He in a trap: a lower bound from the local energy, built term by term

Electrons 1 and 2 move around a fixed nucleus of charge 2. Their distances from it are a and b, and from each other u, and ∇ acts on the coordinates of both. A harmonic trap of frequency 10 pulls both towards the nucleus. E is the ground-state energy. In atomic units
  H = −∇²/2 + V, with V = −2/a − 2/b + 1/u + 50a² + 50b².
A large variational calculation gives E ≈ 17.1622 (computed). The task is to prove a lower bound without a basis set.

The configurations are |a − b| ≤ u ≤ a + b. The cosines of the triangle's angles at 1, 2 and the nucleus are c₁ = (a² + u² − b²)/(2au), c₂ = (b² + u² − a²)/(2bu) and c = (a² + b² − u²)/(2ab). The lowest state is unique and has no nodes, so it is a function of a, b and u that is symmetric in a and b. With Δ = ∇²,
  |∇a|² = 1, |∇b|² = 1, |∇u|² = 2, ∇a·∇b = 0, ∇a·∇u = c₁, ∇b·∇u = c₂, Δa = 2/a, Δb = 2/b, Δu = 4/u.

The local energy of φ = exp(−S) is
  W = Hφ/φ = V + ΔS/2 − |∇S|²/2.
For any state ψ of this form, integration by parts gives ⟨ψ|H − W|ψ⟩ = ∫|∇ψ − ψ∇φ/φ|²/2 ≥ 0, so E ≥ inf W (Barta's inequality). Here S must be finite inside the region. It may have cusps, but no kink across a surface, which would add a delta function to W. W is concave in the coefficients of S, so optimizing them is a convex problem with one constraint for each configuration, and only a few constraints are active. Adding a multiple of f to S changes W at the rate Δf/2 − ∇S·∇f. It can raise the best bound by at most its coefficient times the sum of these rates, weighted by the active constraints' Lagrange multipliers. Limits are for ε → 0⁺. Where W diverges, the constraint is that its leading coefficient is not negative, and the rates are those of that coefficient. The rates use the printed coefficients. Multipliers and optimized values are only computed. The multipliers add up to 1, apart from those where W diverges, and negligible ones are left out. “Proved” means that W ≥ the bound, with its denominators cleared, was verified rigorously for all configurations by Bernstein subdivision. Proved bounds are rounded down, and the gaps and their percentages come from the bounds and E as printed.

Start with S = α(a + b) + βu + γ(a² + b²), for which
  W = (α − 2)/a + (α − 2)/b + (2β + 1)/u + 6γ − β² + 50a² + 50b² − (α + 2γa)²/2 − (α + 2γb)²/2 − βc₁(α + 2γa) − βc₂(α + 2γb).
With γ = 3.7, β = −0.2 and α = 2, E ≥ 15.84 is proved, which leaves a gap of 1.3 to the computed E.
At the optimum, the active constraints are:
  (1) a = 0.343, b = 0.343, u = 0.407 (73° apart as seen from the nucleus): multiplier 1
  (2) a = 0.5 + ε, b = ε, u = 0.5 (electron 2 at the nucleus, in line on the same side of the nucleus): εW → α − 2, multiplier 2.9
Constraint (1) lies on a = b, where
  W = −β²(4b² − u²)/(4b²) + 2(α − 2)/b + (2β + 1)/u + 6γ + 100b² − (α + 0.5βu/b + 2γb)².

Each new term comes from a scan of simple ones, with constants sized from the variational wave function. Every candidate in turn is added, with all the coefficients roughly optimized, and one is picked by how much of the gap it closes, with a penalty for a long Δf. The other candidates shown are sampled afterwards, favouring those that gain, but leaving out any that beat it or nearly tie. Pairs of the candidates shown are tried too, though some may be skipped. A pair is kept only if it looks clearly better than those tried that include the term picked and have no tiny coefficient. The search also tries dropping a term that it added earlier, or changing any constant in it. These tries are reported only when they are adopted.

Round 1. About 100 candidates are tried for a term δf, including these:
  f = b²/(0.3 + a + u)² + a²/(0.3 + b + u)².
  f = a²/(1 + a) + b²/(1 + b), Δf = 6/(1 + a) − 6a/(1 + a)² + 2a²/(1 + a)³ + 6/(1 + b) − 6b/(1 + b)² + 2b²/(1 + b)³.
  f = (a − u)²/(2 + a + u) + (b − u)²/(2 + b + u).
One more from the sample is left out, because its weighted sum of rates is unreliable.
With all the coefficients optimized again:
  f | rates at (1), (2) | weighted sum | best δ | bound
  b²/(0.3 + a + u)² + a²/(0.3 + b + u)² | 1.6, −0.98 | −1.2 | no gain (meaning under about 1% of what is left to gain)
  a²/(1 + a) + b²/(1 + b) | −0.51, 0 | −0.51 | −2.0 | 16.63
  (a − u)²/(2 + a + u) + (b − u)²/(2 + b + u) | 1.42, −0.44 | 0.14 | no gain
Keep a²/(1 + a) + b²/(1 + b), so that S = α(a + b) + βu + γ(a² + b²) + δ(a²/(1 + a) + b²/(1 + b)).
With δ = −2, γ = 4.94, β = −0.19 and α = 2.04, E ≥ 16.62 is proved, which leaves a gap of 0.54.
At the optimum, the active constraints are:
  (1) a = 0.523, b = 0.117, u = 0.406 (in line on the same side of the nucleus): multiplier 0.52
  (2) a = 0.31, b = 0.308, u = 0.486 (104° apart as seen from the nucleus): multiplier 0.48

Round 2. About 90 candidates are tried for a term ηf, including these:
  f = ln(3 + a + b + u), Δf = 2/(a(3 + a + b + u)) + 2/(b(3 + a + b + u)) + 4/(u(3 + a + b + u)) − 2(2 + c₁ + c₂)/(3 + a + b + u)².
  f = abu/(3 + a + b + u)³.
  f = ln(0.5 + u), Δf = 4/(u(0.5 + u)) − 2/(0.5 + u)².
  f = (a − b)²/(2 + a + b)², Δf = 4(a − b)/(a(2 + a + b)²) − 4(a − b)/(b(2 + a + b)²) + 4/(2 + a + b)² − 4(a − b)²/(a(2 + a + b)³) − 4(a − b)²/(b(2 + a + b)³) + 12(a − b)²/(2 + a + b)⁴.
  f = b/(2 + a + u) + a/(2 + b + u).
  f = au + bu, Δf = 4a/u + 2u/a + 4b/u + 2u/b + 2c₁ + 2c₂.
  f = au/(a + b + u) + bu/(a + b + u), Δf = 2(2a³b − a³u + 4a²b² − a²bu + a²u² + 2ab³ − ab²u + au³ − b³u + b²u² + bu³)/(abu(a + b + u)²).
With all the coefficients optimized again:
  f | rates at (1), (2) | weighted sum | best η | bound
  ln(3 + a + b + u) | 0.77, −1.2 | −0.18 | −1.6 | 16.80
  abu/(3 + a + b + u)³ | 0.0078, −0.0054 | 0.0015 | 18 | 16.65
  ln(0.5 + u) | 1.0, −3.3 | −1.1 | −0.28 | 16.82
  (a − b)²/(2 + a + b)² | −0.83, 0.29 | −0.29 | −0.30 | 16.70
  b/(2 + a + u) + a/(2 + b + u) | −0.26, −0.45 | −0.35 | −0.27 | 16.71
  au + bu | 1.9, −0.64 | 0.68 | 0.090 | 16.67
  au/(a + b + u) + bu/(a + b + u) | −0.0022, −1.2 | −0.58 | −0.27 | 16.76
Keep ln(0.5 + u), so that S = α(a + b) + βu + γ(a² + b²) + δ(a²/(1 + a) + b²/(1 + b)) + η ln(0.5 + u).
With η = −0.28, δ = −2.1, γ = 4.99, β = 0.08 and α = 2.04, E ≥ 16.81 is proved, which leaves a gap of 0.35.
At the optimum, the active constraints are:
  (1) a = 0.43, b = 0.118, u = 0.312 (in line on the same side of the nucleus): multiplier 0.5999996
  (2) a = 0.375, b = 0.375, u = 0.75 (in line on opposite sides of the nucleus): multiplier 0.4
  (3) a = 100, b = 100, u = 200 (in line on opposite sides of the nucleus): multiplier 0.0000004
Constraint (2) lies on a = 0.5u, b = 0.5u, where
  W = (4α + 2β − 7)/u + 6γ + 25u² + 6δ/(1 + 0.5u) − 3δu/(1 + 0.5u)² + δu²/(2(1 + 0.5u)³) + 2η/(u(0.5 + u)) − η/(0.5 + u)² − (α + β + γu + δu/(1 + 0.5u) − 0.25δu²/(1 + 0.5u)² + η/(0.5 + u))².

Round 3. About 90 candidates are tried for a term ζf, including these:
  f = ab/(2 + a + b), Δf = 2a/(b(2 + a + b)) + 2b/(a(2 + a + b)) − 4a/(2 + a + b)² − 4b/(2 + a + b)² + 4ab/(2 + a + b)³.
  f = 1/(2 + a + b), Δf = −2/(a(2 + a + b)²) − 2/(b(2 + a + b)²) + 4/(2 + a + b)³.
  f = au/(1 + a + u)² + bu/(1 + b + u)².
  f = b²/(0.3 + a + u)² + a²/(0.3 + b + u)².
  f = b²/(2 + a + u)² + a²/(2 + b + u)².
  f = au/(0.3 + a + u) + bu/(0.3 + b + u).
  f = (b − u)²/(0.1 + a) + (a − u)²/(0.1 + b).
With all the coefficients optimized again:
  f | rates at (1), (2), (3) | weighted sum | best ζ | bound
  ab/(2 + a + b) | 0.69, −0.55, −500 | 0.19 | 0.38 | 16.88
  1/(2 + a + b) | −0.30, 0.62, 0.049 | 0.068 | 0.98 | 16.88
  au/(1 + a + u)² + bu/(1 + b + u)² | 0.38, −0.99, −0.029 | −0.17 | −0.17 | 16.84
  b²/(0.3 + a + u)² + a²/(0.3 + b + u)² | −12, 1.2, −0.0044 | −6.7 | −0.035 | 17.04
  b²/(2 + a + u)² + a²/(2 + b + u)² | −0.25, 0.0050, −0.029 | −0.15 | −0.85 | 16.92
  au/(0.3 + a + u) + bu/(0.3 + b + u) | 1.5, −3.4, −1300 | −0.46 | −0.025 | 16.83
  (b − u)²/(0.1 + a) + (a − u)²/(0.1 + b) | −0.38, −12, −2000 | −5.0 | −0.024 | 16.91
Keep b²/(0.3 + a + u)² + a²/(0.3 + b + u)², so that S = α(a + b) + βu + γ(a² + b²) + δ(a²/(1 + a) + b²/(1 + b)) + η ln(0.5 + u) + ζ(b²/(0.3 + a + u)² + a²/(0.3 + b + u)²).
With ζ = −0.035, η = −0.245, δ = −1.97, γ = 4.999, β = 0.012 and α = 2.001, E ≥ 17.04 is proved, which leaves a gap of 0.12.
At the optimum, the active constraints are:
  (1) a = 0.3446, b = 0.34, u = 0.55 (107° apart as seen from the nucleus): multiplier 0.62998
  (2) a = 0.42, b = 0.161, u = 0.329 (46° apart as seen from the nucleus): multiplier 0.34
  (3) a = 0.072, b = 0.019, u = 0.053 (in line on the same side of the nucleus): multiplier 0.03
  (4) a = 30.2, b = 0.2, u = 30 (in line on the same side of the nucleus): multiplier 0.00002

Round 4. About 80 candidates are tried for a term κf, including these:
  f = abu/(1 + a + b + u)³.
  f = ln(0.2 + u), Δf = 4/(u(0.2 + u)) − 2/(0.2 + u)².
  f = u²/(0.2 + a + b)², Δf = 12/(0.2 + a + b)² − 4u²/(a(0.2 + a + b)³) − 4u²/(b(0.2 + a + b)³) − 8u(c₁ + c₂)/(0.2 + a + b)³ + 12u²/(0.2 + a + b)⁴.
  f = u², Δf = 12.
  f = (a − b)²/(0.5 + a + b)², Δf = 4(a − b)/(a(0.5 + a + b)²) − 4(a − b)/(b(0.5 + a + b)²) + 4/(0.5 + a + b)² − 4(a − b)²/(a(0.5 + a + b)³) − 4(a − b)²/(b(0.5 + a + b)³) + 12(a − b)²/(0.5 + a + b)⁴.
  f = au/(a + b + u) + bu/(a + b + u).
With all the coefficients optimized again:
  f | rates at (1), (2), (3), (4) | weighted sum | best κ | bound
  abu/(1 + a + b + u)³ | −0.068, −0.0044, 0.12, 0.013 | −0.041 | −1.2 | 17.081
  ln(0.2 + u) | −6.08, 2.10, 136, −9.89 | 0.96 | 0.010 | 17.047
  u²/(0.2 + a + b)² | −1.6, 6.6, 60, −0.25 | 3.0 | 0.015 | 17.069
  u² | −1.55, 3.98, 6.06, −17900 | 0.20 | no gain
  (a − b)²/(0.5 + a + b)² | 1.4, −0.49, −7.4, −0.74 | 0.49 | 0.044 | 17.057
  au/(a + b + u) + bu/(a + b + u) | −1.7, 0.37, 16, −150 | −0.47 | −0.024 | 17.054
Keep abu/(1 + a + b + u)³, so that S = α(a + b) + βu + γ(a² + b²) + δ(a²/(1 + a) + b²/(1 + b)) + η ln(0.5 + u) + ζ(b²/(0.3 + a + u)² + a²/(0.3 + b + u)²) + κabu/(1 + a + b + u)³.
With κ = −1.3, ζ = −0.043, η = −0.255, δ = −1.97, γ = 4.999, β = 0.021 and α = 2.014, E ≥ 17.077 is proved, which leaves a gap of 0.085.

So far, S = 2.014(a + b) + 0.021u + 4.999(a² + b²) − 1.97(a²/(1 + a) + b²/(1 + b)) − 0.255 ln(0.5 + u) − 0.043(b²/(0.3 + a + u)² + a²/(0.3 + b + u)²) − 1.3abu/(1 + a + b + u)³
gives E ≥ 17.077. The gap is 6.4% of the first one. Optimized, all the terms give 17.081, and leaving out one that was added earlier would give:
  without a²/(1 + a) + b²/(1 + b): 16.19
  without ln(0.5 + u): 16.78
  without b²/(0.3 + a + u)² + a²/(0.3 + b + u)²: 16.83

The search went further. Those steps are left out, as each gained little or was not proved, but they did lead to a better bound. The best one proved is E ≥ 17.107, which leaves a gap of 0.055, and comes from
  S = 2.0083(a + b) + 0.017u + 4.999(a² + b²) − 1.94(a²/(1 + a) + b²/(1 + b)) − 0.236 ln(0.5 + u) − 0.046(b²/(0.3 + a + u)² + a²/(0.3 + b + u)²) − 1.3abu/(1 + a + b + u)³ + 0.5abu/(1 + a + b + u)² − 0.07(au/(0.3 + a + u) + bu/(0.3 + b + u)).